H₂⁺ at a bond length of 1.5 in a trap, lowest σu state: a two-sided bound from Temple's inequality, and the terms that raise the lower bound

An electron moves around two fixed nuclei on the z axis: A, of charge 1, at z = −0.75, and B, of charge 1, at z = 0.75. Its distances are a from A, b from B and r from the origin. A harmonic trap of frequency 0.4 is centred on the origin. E is the lowest level with angular momentum 0 about the z axis that is odd in z. In atomic units, without the constant Coulomb energy between A and B,
  H = −∇²/2 + V, with V = −1/a − 1/b + 2r²/25.
The task is to bound E from both sides, without a basis set. Proved bounds are rounded outwards at each step, starting from unrounded values. The window and the final percentages come from the printed energies, and a number after “at most” is rounded up.

Use the prolate spheroidal coordinates λ = 2(a + b)/3 and μ = 2(a − b)/3, and let p = λ² − μ², so that λ ≥ 1, −1 ≤ μ ≤ 1 and V = 9(−1 + λ² + μ²)/200 − 8λ/(3p). The lowest state is unique and has no nodes beyond those that its symmetry forces, so it is χ times a function of λ and μ that is even in μ, where χ = z. As ∇²χ = 0, ∇²(χf) = χΔf, where Δf = ∇²f + 2∇χ·∇f/χ. Then
  |∇λ|² = 16(λ² − 1)/(9p), |∇μ|² = 16(1 − μ²)/(9p), ∇λ·∇μ = 0, Δλ = 64λ/(9p) − 32/(9λp), Δμ = 32/(9μp) − 64μ/(9p).

Let E₁ be the next level among states of this form, or the start of their continuum if there is none. On these states (H − E)(H − E₁) ≥ 0, as no level lies between. For a trial state with mean ⟨H⟩ < E₁ and variance σ² = ⟨H²⟩ − ⟨H⟩², that gives
  ⟨H⟩ − σ²/(E₁ − ⟨H⟩) ≤ E ≤ ⟨H⟩ (Temple's inequality).
E₁ may be replaced by a proved lower bound that is still above ⟨H⟩, but not by a variational estimate, which is too high. So first bound E₁ from below.

Share the kinetic energy between K = −κ∇²/2 − 1/a − 1/b and L = −η²∇²/2 + 2r²/25, with κ + η² = 1.
Take K first. In every state of this symmetry ⟨1/a⟩ = ⟨1/b⟩, so both nuclei may be put at A. Dropping the condition on parity can then only lower each level. The result is hydrogen-like, with levels −2/(κn²), and among all states with this angular momentum about the axis there is one with n = 1 below those with n = 2. So its two lowest levels are at least K₀ = −2/κ and K₁ = −1/(2κ).
Now take L. This is an oscillator with frequencies 0.4η across the axis and 0.4η along it. So its two lowest levels are at least L₀ = η and L₁ = 1.8η.
By Weyl's inequality, E₁ is at least K₁ + L₀ and at least K₀ + L₁. Scan η from 0 to 0.95 in steps of 0.05. Some of the results, including the best, are:
  η | K₁ + L₀ | K₀ + L₁
  0 | −0.50 | −2.00
  0.3 | −0.25 | −1.66
  0.6 | −0.19 | −2.05
  0.9 | −1.74 | −8.91
  0.5 | −0.17 | −1.77
The best is η = 0.5, which proves E₁ ≥ −0.17.

So use E₁ ≥ −0.17. Now take ψ = χP exp(−S). For any function g,
  H(χg exp(−S)) = χ(Wg + ∇S·∇g − Δg/2) exp(−S), with W = V + ΔS/2 − |∇S|²/2.
The variance is the mean square of Hψ/ψ − ⟨H⟩, the deviation of the local energy. Each round shows how much of it lies in a few regions, but chooses its term by scanning a fixed list of 14 terms for P and 3 for S. A constant in a denominator is tried at two values, and the better is used. Terms are ranked by the lower bound that they give. The best term, one of the next four, the one with the lowest ⟨H⟩ and a few drawn at random are shortlisted and optimized more thoroughly, and the best of them is kept. A large variational calculation, which is no part of the proof, is done first to set the regions and the constants, to measure gains and to judge when to stop.
The tables below are only computed. Those of the shortlists use unrounded values, and leave out near-ties with the best. For each state that is kept, P is optimized again after S is rounded, and ⟨H⟩ and σ² are enclosed by quadrature with rigorous error bounds.

Start with S = 1.3λ and P = 1. The local energy is
  W = −104/(45λp) − 338(λ² − 1)/(225p) + 0.045(−1 + λ² + μ²) + 88λ/(45p),
so its mean and variance follow from those of its terms, which are shown rounded:
  term | mean | covariances with the terms so far
  1/(λp) | 0.2789 | 0.21848
  (λ² − 1)/p | 0.8336 | −0.050325, 0.033474
  −1 + λ² + μ² | 5.033 | −0.8338, 0.43259, 18.930
  λ/p | 0.6813 | 0.22758, −0.046862, −1.0973, 0.24798
Then ⟨H⟩ ≈ −0.3380 and σ² ≤ 0.0198. Temple's correction is at most 0.0198/0.167 ≤ 0.119, which proves −0.457 ≤ E ≤ −0.337.

Round 1. Of four regions, which may overlap, those with the most variance are:
  region | probability | share of σ² | mean deviation there
  min(a, b) < 0.4 | 9% | 48% | −0.03
  λ < 1.27 | 9% | 50% | −0.02
  λ > 3.35 | 9% | 14% | 0.06
With S = αλ, some shortlisted terms for P have these values of ∇S·∇g − Δg/2:
  g = μ²/λ: (−48/λ + 16αμ²/λ² + 96μ²/λ − 16αμ²)/(9p)
  g = λ: (16/λ + 16α(λ² − 1) − 32λ)/(9p)
  g = λ²: (48 − 32αλ − 80λ² + 32αλ³)/(9p)
With all the parameters optimized again for each shortlisted term:
  term | its coefficient | ⟨H⟩ | σ² | lower bound
  μ²/λ in P | 0.062 | −0.3383 | 0.0111 | −0.404
  λ in P | no gain (meaning under about 1% of what is left to gain)
  λ² in P | 0.24 | −0.3403 | 0.00739 | −0.384
  1/(5 + λ + μ) + 1/(5 + λ − μ) in P | −6.4 | −0.3402 | 0.0102 | −0.400
Keep λ² in P. Rounded, S = 1.76λ and P = 1 + 0.24λ².
Then ⟨H⟩ ≈ −0.34037 and σ² ≤ 0.00739. Temple's correction is at most 0.00739/0.170 ≤ 0.0435, which proves −0.3839 ≤ E ≤ −0.3403.

Round 2. Of four regions, which may overlap, those with the most variance are:
  region | probability | share of σ² | mean deviation there
  min(a, b) < 0.4 | 9% | 47% | −0.01
  λ < 1.27 | 9% | 56% | 0.03
  λ > 3.35 | 9% | 10% | 0.015
With S = αλ, some shortlisted terms for P have these values of ∇S·∇g − Δg/2:
  g = μ⁴: 32(7μ⁴ − 5μ²)/(9p)
With all the parameters optimized again for each shortlisted term:
  term | its coefficient | ⟨H⟩ | σ² | lower bound
  μ² in S | −0.047 | −0.34113 | 0.00281 | −0.3576
  μ⁴ in P | 0.038 | −0.34108 | 0.00319 | −0.3597
  λ² in S | no gain
  1/(5 + λ + μ) + 1/(5 + λ − μ) in P | −7.4 | −0.34156 | 8.61×10⁻⁴ | −0.3466
Keep 1/(5 + λ + μ) + 1/(5 + λ − μ) in P. Rounded, S = 1.86λ and P = 1 − 0.69λ² − 7.3(1/(5 + λ + μ) + 1/(5 + λ − μ)).
Then ⟨H⟩ ≈ −0.341562 and σ² ≤ 8.70×10⁻⁴. Temple's correction is at most 8.70×10⁻⁴/0.171 ≤ 0.00509, which proves −0.34666 ≤ E ≤ −0.34156.

Round 3. Of four regions, which may overlap, those with the most variance are:
  region | probability | share of σ² | mean deviation there
  min(a, b) < 0.4 | 8% | 15% | −0.020
  λ > 3.35 | 9% | 33% | −0.012
  μ² < 0.15 | 7% | 10% | 0.029
With S = αλ, some shortlisted terms for P have these values of ∇S·∇g − Δg/2:
  g = λμ²: (48λ(μ² − 1) + 16μ²/λ + 16αμ²(λ² − 1))/(9p)
  g = λ³: (96λ − 48αλ² − 144λ³ + 48αλ⁴)/(9p)
With all the parameters optimized again for each shortlisted term:
  term | its coefficient | ⟨H⟩ | σ² | lower bound
  μ² in S | −0.017 | −0.341623 | 5.32×10⁻⁴ | −0.34472
  λμ² in P | −0.060 | −0.341624 | 5.15×10⁻⁴ | −0.34462
  λ³ in P | 0.049 | −0.341750 | 3.18×10⁻⁴ | −0.34360
  1/(1 + λ + μ) + 1/(1 + λ − μ) in P | no gain
Keep λ³ in P. Rounded, S = 1.62λ and P = 1 − 0.41λ² − 6.1(1/(5 + λ + μ) + 1/(5 + λ − μ)) + 0.049λ³.
Then ⟨H⟩ ≈ −0.341748 and σ² ≤ 3.21×10⁻⁴. Temple's correction is at most 3.21×10⁻⁴/0.171 ≤ 0.00188, which proves −0.34363 ≤ E ≤ −0.34174.

Round 4. Of four regions, which may overlap, those with the most variance are:
  region | probability | share of σ² | mean deviation there
  min(a, b) < 0.4 | 8% | 19% | within ±0.0005
  λ < 1.27 | 8% | 20% | 0.003
  μ² < 0.15 | 7% | 13% | 0.018
With S = αλ, some shortlisted terms for P have these values of ∇S·∇g − Δg/2:
  g = 1/(5 + λ): (−16/(λ(5 + λ)²) − 16α(λ² − 1)/(5 + λ)² + 32λ/(5 + λ)² − 16(λ² − 1)/(5 + λ)³)/(9p)
  g = λ²μ²: (48(μ² − λ²) + 32α(λ³μ² − λμ²))/(9p)
With all the parameters optimized again for each shortlisted term:
  term | its coefficient | ⟨H⟩ | σ² | lower bound
  μ⁴ in S | −0.0026 | −0.341763 | 2.98×10⁻⁴ | −0.34350
  1/(5 + λ) in P | no gain
  1/(1 + λ + μ) + 1/(1 + λ − μ) in P | 0.015 | −0.341753 | 3.12×10⁻⁴ | −0.34357
  λ²μ² in P | −0.0099 | −0.341814 | 1.80×10⁻⁴ | −0.34286
Keep λ²μ² in P. Rounded, S = 1.62λ and P = 1 − 0.45λ² − 6.55(1/(5 + λ + μ) + 1/(5 + λ − μ)) + 0.054λ³ − 0.01λ²μ².
Then ⟨H⟩ ≈ −0.341813 and σ² ≤ 1.81×10⁻⁴. Temple's correction is at most 1.81×10⁻⁴/0.171 ≤ 0.00106, which proves −0.34288 ≤ E ≤ −0.34181.

Round 5. Of four regions, which may overlap, those with the most variance are:
  region | probability | share of σ² | mean deviation there
  min(a, b) < 0.4 | 8% | 51% | 0.006
  λ < 1.27 | 8% | 62% | −0.002
  λ > 3.35 | 9% | 17% | −0.003
With S = αλ, some shortlisted terms for P have these values of ∇S·∇g − Δg/2:
  g = 1/λ: (16α/λ² + 16/λ − 16α)/(9p)
  g = μ⁶: 16(9μ⁶ − 7μ⁴)/(3p)
  g = 1/λ²: (16/λ⁴ + 32α/λ³ + 16/λ² − 32α/λ)/(9p)
With all the parameters optimized again for each shortlisted term:
  term | its coefficient | ⟨H⟩ | σ² | lower bound
  1/λ in P | −0.13 | −0.341816 | 9.66×10⁻⁵ | −0.34238
  λμ² in P | 0.016 | −0.341812 | 1.46×10⁻⁴ | −0.34266
  μ⁶ in P | 0.0017 | −0.341815 | 1.75×10⁻⁴ | −0.34283
  1/λ² in P | −0.075 | −0.341816 | 7.71×10⁻⁵ | −0.34226
  λ² in S | no gain
  μ²/λ in P | 0.013 | −0.341818 | 1.40×10⁻⁴ | −0.34263
Keep 1/λ² in P, although μ²/λ in P gives a lower ⟨H⟩. Rounded, S = 1.6λ and P = 1 − 0.762λ² − 9.57(1/(5 + λ + μ) + 1/(5 + λ − μ)) + 0.096λ³ − 0.027λ²μ² − 0.074/λ².
Then ⟨H⟩ ≈ −0.3418151 and σ² ≤ 7.74×10⁻⁵. Temple's correction is at most 7.74×10⁻⁵/0.171 ≤ 4.53×10⁻⁴, which proves −0.342269 ≤ E ≤ −0.341815.

Round 6. Of four regions, which may overlap, those with the most variance are:
  region | probability | share of σ² | mean deviation there
  min(a, b) < 0.4 | 8% | 18% | 0.003
  λ < 1.27 | 8% | 17% | 0.007
  λ > 3.35 | 9% | 45% | −0.005
With S = αλ, some shortlisted terms for P have these values of ∇S·∇g − Δg/2:
  g = 1/(1 + λ): (−16/(λ(1 + λ)²) − 16α(λ² − 1)/(1 + λ)² + 32λ/(1 + λ)² − 16(λ² − 1)/(1 + λ)³)/(9p)
  g = μ²: 16(5μ² − 3)/(9p)
With all the parameters optimized again for each shortlisted term:
  term | its coefficient | ⟨H⟩ | σ² | lower bound
  1/(1 + λ) in P | 0.93 | −0.341815 | 6.10×10⁻⁵ | −0.34217
  λ² in S | 0.0061 | −0.341818 | 7.24×10⁻⁵ | −0.34224
  λ in P | −0.17 | −0.341814 | 6.54×10⁻⁵ | −0.34220
  μ² in P | 7.6 | −0.341816 | 5.94×10⁻⁵ | −0.34216
  λμ² in P | −0.23 | −0.341819 | 5.43×10⁻⁵ | −0.34214
Keep λμ² in P. Rounded, S = 1.57λ and P = 1 − 5.37λ² − 55.6(1/(5 + λ + μ) + 1/(5 + λ − μ)) + 0.695λ³ − 0.04λ²μ² − 1.02/λ² − 0.36λμ².
Then ⟨H⟩ ≈ −0.3418191 and σ² ≤ 5.49×10⁻⁵. Temple's correction is at most 5.49×10⁻⁵/0.171 ≤ 3.22×10⁻⁴, which proves −0.342142 ≤ E ≤ −0.341819.

Round 7. Of four regions, which may overlap, those with the most variance are:
  region | probability | share of σ² | mean deviation there
  min(a, b) < 0.4 | 8% | 8% | 0.0021
  λ < 1.27 | 8% | 8% | 0.0027
  λ > 3.35 | 9% | 70% | within ±0.0005
With all the parameters optimized again for each shortlisted term:
  term | its coefficient | ⟨H⟩ | σ² | lower bound
  μ² in P | no gain
  λ² in S | 0.027 | −0.3418302 | 1.94×10⁻⁵ | −0.341943
  μ⁴ in S | −0.0018 | −0.3418191 | 5.09×10⁻⁵ | −0.342115
  1/λ in P | 0.42 | −0.3418184 | 5.27×10⁻⁵ | −0.342125
Keep λ² in S. Rounded, S = 1.37λ + 0.027λ² and P = 1 + 1.12λ² + 14.55(1/(5 + λ + μ) + 1/(5 + λ − μ)) − 0.1307λ³ − 0.017λ²μ² + 0.53/λ² + 0.17λμ².
Then ⟨H⟩ ≈ −0.3418298 and σ² ≤ 2.00×10⁻⁵. Temple's correction is at most 2.00×10⁻⁵/0.171 ≤ 1.17×10⁻⁴, which proves −0.341947 ≤ E ≤ −0.341829.
Only seven rounds were planned, so stop here.

The window is 1.2×10⁻⁴ wide. The large variational calculation gives E ≈ −0.341833 and E₁ ≤ 0.76 (computed). So 97% of the window lies below E, and a better bound on E₁ could cut Temple's correction by at most 85%.